Ising model on the sodalite net: how to share the energy among clusters

The infinite sodalite net has sites (2,1,0), (1,2,0), (2,0,1), (0,2,1), (1,0,2), (0,1,2), repeated with periods (2,2,2), (2,−2,2) and (−2,2,2), with metric R² = x² + y² + z². Each site has a spin σ = ±1, and H = Σ J σᵢσⱼ − Σ h σᵢ, counting each pair once, with couplings labelled by symmetry class.

class | R² | example | pairs per site
1 | 2 | (2,1,0) to (1,2,0) | 2
2 | 4 | (2,−1,0) to (2,1,0) | 1
3 | 6 | (1,2,0) to (2,0,1) | 4

Bound the ground-state energy per site, E₀, for (J₁, J₂, J₃, h) = (6, 5, 4, 34), (10, 7, 4, 15) and (8, 4, 3, 8).

With spatial averages M = ⟨σ⟩ and C = ⟨σᵢσⱼ⟩, the energy per site is E = 2J₁C₁ + J₂C₂ + 4J₃C₃ − hM. If a cluster's energy ε averages to E over its symmetry images, then E₀ ≥ min ε. Equal shares divide each coefficient by the number of such terms in the cluster. Optimized shares, from a linear program, move weight between terms that are congruent under the lattice's symmetries. Consistent marginals also allow differences of congruent products that are not in H, which average to zero too. Every bound is checked exactly on all states. The clusters need not be nested, and a site's letter also stands for its value.

sites | cluster | terms in M, C₁, C₂, C₃ | states up to symmetry
5 | a (2,0,−1), b (2,1,0), c (1,2,0), d (3,2,0), e (2,0,1) | 5, 4, 2, 4 | 12
7 | a (2,0,−1), b (2,−1,0), c (2,1,0), d (1,2,0), e (3,2,0), f (2,3,0), g (2,0,1) | 7, 8, 4, 4 | 42
8 | a (1,0,−2), b (2,0,−1), c (1,−2,0), d (2,−1,0), e (2,1,0), f (1,2,0), g (2,0,1), k (1,0,2) | 8, 8, 2, 8 | 55
12 | a (1,0,−2), b (3,0,−2), c (2,0,−1), d (1,−2,0), e (3,−2,0), f (2,−1,0), g (2,1,0), k (1,2,0), l (3,2,0), m (2,0,1), o (1,0,2), p (3,0,2) | 12, 12, 6, 16 | 378
13 | a (1,−2,0), b (3,−2,0), c (2,−1,0), d (2,1,0), e (1,2,0), f (3,2,0), g (2,0,1), k (0,−1,2), l (4,−1,2), m (1,0,2), o (3,0,2), p (0,1,2), r (4,1,2) | 13, 12, 6, 16 | 1140

The 7-site cluster can be checked by hand. The table below lists its states up to symmetry, with their sums of the terms in M, C₁, C₂, C₃, and their energies.
For (6, 5, 4, 34), equal shares for (M, C₁, C₂, C₃) are (−34/7, 3/2, 5/4, 4), which gives ε₁ ≥ −179/7. Adding −(409/168)(a + d + e + g) + (34/7)(b + f) + (1/42)c − (35/24)(ab + bg + df + ef) + (35/24)(ac + cd + ce + cg) + (7/6)(ag + de) − (7/6)(bc + cf) − (1/12)(abg + def) − (1/24)(abc + bcg + cdf + cef) + (1/6)(acg + cde), which averages to 0, gives ε₁′ ≥ −47/3.
For (10, 7, 4, 15), equal shares are (−15/7, 5/2, 7/4, 4), which gives ε₂ ≥ −345/14. Adding −(41/56)(a + d + e + g) + (23/14)(b + f) − (5/14)c − (15/8)(ab + bg + df + ef) + (15/8)(ac + cd + ce + cg) + (3/2)(ag + de) − (3/2)(bc + cf) − (3/4)(abg + def) − (1/8)(abc + bcg + cdf + cef) + (acg + cde), which averages to 0, gives ε₂′ ≥ −12.
For (8, 4, 3, 8), equal shares are (−8/7, 2, 1, 3), which gives ε₃ ≥ −134/7. Adding −(3/7)(a + d + e + g) + (8/7)(b + f) − (4/7)c − (13/7)(ab + bg + df + ef) + (13/7)(ac + cd + ce + cg) + (5/7)(ag + de) − (5/7)(bc + cf) − (2/7)(abg + def) − (1/7)(abc + bcg + cdf + cef) + (4/7)(acg + cde), which averages to 0, gives ε₃′ ≥ −64/7.

abcdefg | sums of its terms | 28ε₁ | 3ε₁′ | 28ε₂ | ε₂′ | 7ε₃ | 7ε₃′
+++++++ | 7, 8, 4, 4 | −28 | −3 | 784 | 28 | 168 | 168
++++++− | 5, 4, 2, 0 | −442 | −40 | 78 | 1 | 30 | 24
+++++−+ | 5, 4, 2, 4 | 6 | −3 | 526 | 28 | 114 | 168
+++++−− | 3, 0, 0, 0 | −408 | −40 | −180 | 1 | −24 | 24
++++−+− | 3, 0, 0, 0 | −408 | −29 | −180 | −10 | −24 | −36
++++−−+ | 3, 4, 0, 0 | −240 | −41 | 100 | 0 | 32 | 16
++++−−− | 1, 0, −2, 0 | −206 | −30 | −158 | −11 | −22 | −44
+++−−++ | 3, 0, 4, −4 | −716 | −47 | −432 | −12 | −80 | −64
+++−−+− | 1, −4, 2, 0 | −234 | 12 | −242 | −7 | −50 | −40
+++−−−+ | 1, 4, 2, −4 | −346 | −47 | −130 | −8 | −22 | −64
+++−−−− | −1, 0, 0, 0 | 136 | 12 | 60 | −3 | 8 | −40
++−++++ | 5, 0, 0, 4 | −232 | −47 | 148 | −6 | 44 | −40
++−+++− | 3, 0, −2, 0 | −478 | −47 | −278 | −12 | −38 | −64
++−++−+ | 3, −4, 2, 4 | −58 | −47 | 86 | −6 | 18 | −40
++−++−− | 1, −4, 0, 0 | −304 | −47 | −340 | −12 | −64 | −64
++−+−+− | 1, 0, −4, 0 | −276 | 1 | −256 | −2 | −36 | −4
++−+−−+ | 1, 0, 0, 0 | −136 | −47 | −60 | −12 | −8 | −64
++−+−−− | −1, 0, −2, 0 | 66 | 1 | −38 | −2 | −6 | −4
++−−−++ | 1, 0, 0, −4 | −584 | −21 | −508 | −12 | −92 | −64
++−−−+− | −1, 0, −2, 0 | 66 | 75 | −38 | 14 | −6 | 80
++−−−−+ | −1, 4, 2, −4 | −74 | −19 | −10 | −6 | −6 | −48
++−−−−− | −3, 4, 0, 0 | 576 | 77 | 460 | 20 | 80 | 96
+−+++−+ | 3, 0, 0, 4 | 40 | −3 | 268 | 28 | 60 | 168
+−+++−− | 1, 0, −2, 0 | −206 | −41 | −158 | 0 | −22 | 16
+−++−−− | −1, 0, −4, 0 | −4 | −31 | −136 | −12 | −20 | −52
+−+−−++ | 1, −4, 2, −4 | −682 | −47 | −690 | −12 | −134 | −64
+−+−−+− | −1, −4, 0, 0 | −32 | 11 | −220 | −8 | −48 | −48
+−+−−−+ | −1, 0, 0, −4 | −312 | −47 | −388 | −8 | −76 | −64
+−+−−−− | −3, 0, −2, 0 | 338 | 11 | 82 | −4 | 10 | −48
+−−++−+ | 1, −8, 4, 4 | 116 | −47 | 24 | −6 | −8 | −40
+−−++−− | −1, −4, 2, 0 | 38 | −47 | −122 | −12 | −34 | −64
+−−+−−− | −3, 0, 0, 0 | 408 | 1 | 180 | −2 | 24 | −4
+−−−−++ | −1, −4, 2, −4 | −410 | −21 | −570 | −12 | −118 | −64
+−−−−+− | −3, 0, 0, 0 | 408 | 75 | 180 | 14 | 24 | 80
+−−−−−+ | −3, 0, 4, −4 | 100 | −19 | −72 | −6 | −32 | −48
+−−−−−− | −5, 4, 2, 0 | 918 | 77 | 678 | 20 | 110 | 96
−++−−+− | −1, −8, 4, 4 | 388 | 101 | 144 | 12 | 8 | 40
−++−−−− | −3, −4, 2, 4 | 758 | 101 | 446 | 16 | 66 | 40
−+−−−+− | −3, 0, 0, 4 | 856 | 197 | 628 | 46 | 108 | 248
−+−−−−− | −5, 4, 2, 4 | 1366 | 199 | 1126 | 52 | 194 | 264
−−+−−−− | −5, 0, 0, 4 | 1128 | 101 | 748 | 20 | 124 | 40
−−−−−−− | −7, 8, 4, 4 | 1876 | 201 | 1624 | 58 | 280 | 280

For (6, 5, 4, 34), take σ = −1 only where z ≡ 1 mod 2 (6-site cell). Its moments (M, C₁, C₂, C₃) are (1/3, −1/3, 1, −1/3), so E₀ ≤ −47/3. The table gives a lowest state of each cluster under equal shares, and its lower bounds. Gaps, in brackets, are relative to the ordering energy (a uniformly random configuration’s energy minus this one’s), 47/3. An entry “same” repeats the bound to its left.

sites | lowest state | equal | optimized | marginals
5 | ++−−+ | −89/5 (14%) | −79/5 (0.85%) | same
7 | +++−−++ | −179/7 (63%) | −79/5 (0.85%) | −47/3
8 | ++++−+−+ | −22 (40%) | −17 (8.5%) | same
12 | ++−++−−++−++ | −79/3 (68%) | −47/3 | same
13 | ++++++−+++−++ | −866/39 (42%) | −47/3 | same

So E₀ = −47/3. On 5 sites equal shares pick ++−−+, which, averaged over the cluster's symmetries, gives ⟨b⟩ = 1 but ⟨a⟩ = 0, although these are congruent. On 7 sites optimized shares still allow +++−−++ (9/20), ++−+++− (1/10), +−+−−++ (1/10), +−+−−−+ (1/20) and +−−++−− (3/10), which give ⟨acg⟩ = 3/5 but ⟨abg⟩ = 2/5.

For (10, 7, 4, 15), take σ = −1 only at (0,1,−2), (2,0,−1), (0,2,−1), (2,1,0), (−3,2,0), (0,−2,1), (−2,0,1), (0,2,1), (2,4,1), (1,−4,2), (0,−1,2), (3,0,2), (0,1,2), (4,1,2), (4,3,2), (1,4,2), (6,0,3), (2,1,4), (2,0,5), (0,1,6), with periods (6,2,−2), (2,2,6), (−2,6,2) (48-site cell). Its moments are (1/6, −1/4, −1/6, −1/6), so E₀ ≤ −34/3. Gaps, in brackets, are relative to the ordering energy, 34/3.

sites | lowest state | equal | optimized | marginals
5 | +−++− | −13 (15%) | −62/5 (9.4%) | same
7 | +−+−−++ | −345/14 (117%) | −62/5 (9.4%) | −12 (5.9%)
8 | +−+−+−+− | −17 (50%) | −43/3 (26%) | same
12 | ++−++−−++−++ | −62/3 (82%) | −12 (5.9%) | same
13 | ++−++−−+++−−+ | −214/13 (45%) | −178/15 (4.7%) | same

So −178/15 ≤ E₀ ≤ −34/3.

For (8, 4, 3, 8), take σ = −1 only where 9x − 3y + 2z ≡ 0, 1, 3, 4, 7, 12, 16, 21 mod 24 (36-site cell). Its moments are (1/9, −1/3, 1/9, −2/9), so E₀ ≤ −76/9. Gaps, in brackets, are relative to the ordering energy, 76/9.

sites | lowest state | equal | optimized | marginals
5 | ++−−+ | −48/5 (14%) | same | same
7 | +−+−−++ | −134/7 (127%) | −48/5 (14%) | −64/7 (8.3%)
8 | +++−−+−+ | −12 (42%) | −32/3 (26%) | same
12 | ++−++−−++−++ | −16 (89%) | −120/13 (9.3%) | −64/7 (8.3%)
13 | ++−−+++−−++−− | −518/39 (57%) | −80/9 (5.3%) | same

So −80/9 ≤ E₀ ≤ −76/9. On 7 sites equal shares pick +−+−−++, which gives ⟨ac⟩ = 0 but ⟨ab⟩ = −1.

The linear programs for the two largest clusters took 0.1 s on 12 sites and 0.4 s on 13 sites.